Temple and Schur bounds for Fe₄ as a sulfide-bridged cubane

Sites 1, 4 are Fe²⁺ (s = 2); sites 2, 3 are Fe³⁺ (s = 5/2). H = Σ J Sᵢ·Sⱼ over 6 bonds (model values, cm⁻¹):
J = 200 on 2–3
J = 150 on 1–2, 2–4, 3–4
J = 130 on 1–3
J = 50 on 1–4
Bound E(S), the lowest energy of total spin S, and find the ground state's spin.

Bounds are rounded outwards (lower ones down, upper ones up), and the squared elements w and the terms of Schur's sum are rounded up. Errors and differences come from the printed numbers.

With S(…) summing spins, H is H₀ = 50 S₁·S₄ + 200 S₂·S₃ + 150 S(1,4)·S(2,3) plus V = −20 S₁·S₃. If S(1,4) and S(2,3) have spins a and b, H₀ has Kambe's levels ε = −50 a(a+1) + 25 b(b+1) + 75 S(S+1) − 2050. Also −20 S₁·S₃ ≥ −20×2×(5/2) = −100.

By Weyl, a sector's nth level is at least its nth ε − 100; ρ is this bound for n = 2. Its first Kambe state has ⟨H⟩ = η ≥ E, where each bond of V adds J × projection factors × the dot product of the groups it joins. V's squared elements w to other states follow from 6j symbols, and only nonzero ones are listed. Temple gives E ≥ η − Σw/(ρ − η) if η < ρ. The Schur complement gives E ≥ L if L < ρ and Σ w/(ε − 100 − L) ≤ η − L.

S = 1, 13 multiplets: (a, b) = (4, 3) at ε = −2600, (4, 4) at −2400, (3, 2) at −2350, (3, 3) at −2200, …
  η = −2600 − 20×(1/2)×(1/2)×(−15) = −2525, and ρ = −2500.
  To (4, 4) at −2400: w = 20²×25/36 < 277.8
  To (3, 2) at −2350: w = 20²×729/196 < 1488
  To (3, 3) at −2200: w = 20²×27/112 < 96.43
  To (3, 4) at −2000: w = 20²×5/1764 < 1.134
  Temple: E ≥ −2525 − 1863.364/25 ≥ −2599.54.
  Schur: L = −2546.73 works, as 277.8/46.73 + 1488/96.73 + 96.43/246.73 + 1.134/446.73 ≤ 5.945 + 15.384 + 0.391 + 0.003 = 21.723 ≤ 21.73.

S = 0, 5 multiplets: (a, b) = (4, 4) at ε = −2550, (3, 3) at −2350, (2, 2) at −2200, (1, 1) at −2100, …
  η = −2550 − 20×(1/2)×(1/2)×(−20) = −2450, and ρ = −2450.
  To (3, 3) at −2350: w = 20²×20/7 < 1143
  Temple fails, as η ≥ ρ.
  Schur: L = −2483.81 works, as 1143/33.81 ≤ 33.807 ≤ 33.81.

S = 2, 18 multiplets: (a, b) = (4, 2) at ε = −2450, (4, 3) at −2300, (3, 1) at −2150, (4, 4) at −2100, …
  η = −2450 − 20×(1/2)×(1/2)×(−10) = −2400, and ρ = −2400.
  To (4, 3) at −2300: w = 20²×135/56 < 964.3
  To (3, 1) at −2150: w = 20²×144/35 < 1646
  To (3, 2) at −2050: w = 20²×9/28 < 128.6
  To (3, 3) at −1900: w = 20²×81/1960 < 16.54
  Temple fails, as η ≥ ρ.
  Schur: L = −2436.07 works, as 964.3/36.07 + 1646/186.07 + 128.6/286.07 + 16.54/436.07 ≤ 26.735 + 8.847 + 0.45 + 0.038 = 36.07 ≤ 36.07.

Diagonalization certifies −2533.8013 ≤ E(1) ≤ −2533.8012. Errors from that upper end, relative to η − E ≈ −2525 + 2533.8012 = 8.8012, with Schur and Ritz keeping the lowest Kambe states exactly:
  Weyl: ≥ −2700 (1888%)
  Temple: ≥ −2599.54 (747%)
  1 state: ≥ −2546.73 (147%), ≤ −2525 (100%)
  2 states: ≥ −2542.82 (102%), ≤ −2526.25 (86%)
  3 states: ≥ −2534.29 (5.6%), ≤ −2532.89 (10%)
  6 states: ≥ −2533.817 (0.18%), ≤ −2533.747 (0.62%)
  9 states: ≥ −2533.8018 (<0.01%), ≤ −2533.7994 (0.020%)
Second-order perturbation theory, −2525 − 277.8/200 − 1488/250 − 96.43/400 − 1.134/600 ≈ −2532.58, is too high by 14% of η − E.

For other spins Weyl gives E(3) ≥ −2200 from (4, 1), E(4) ≥ −1650 from (4, 0), E(5) ≥ −850 from (4, 1), and no less for the rest. So S = 1 is lowest, by between −2483.81 + 2533.8012 = 49.9912 and −2450 + 2533.8013 = 83.8013 cm⁻¹.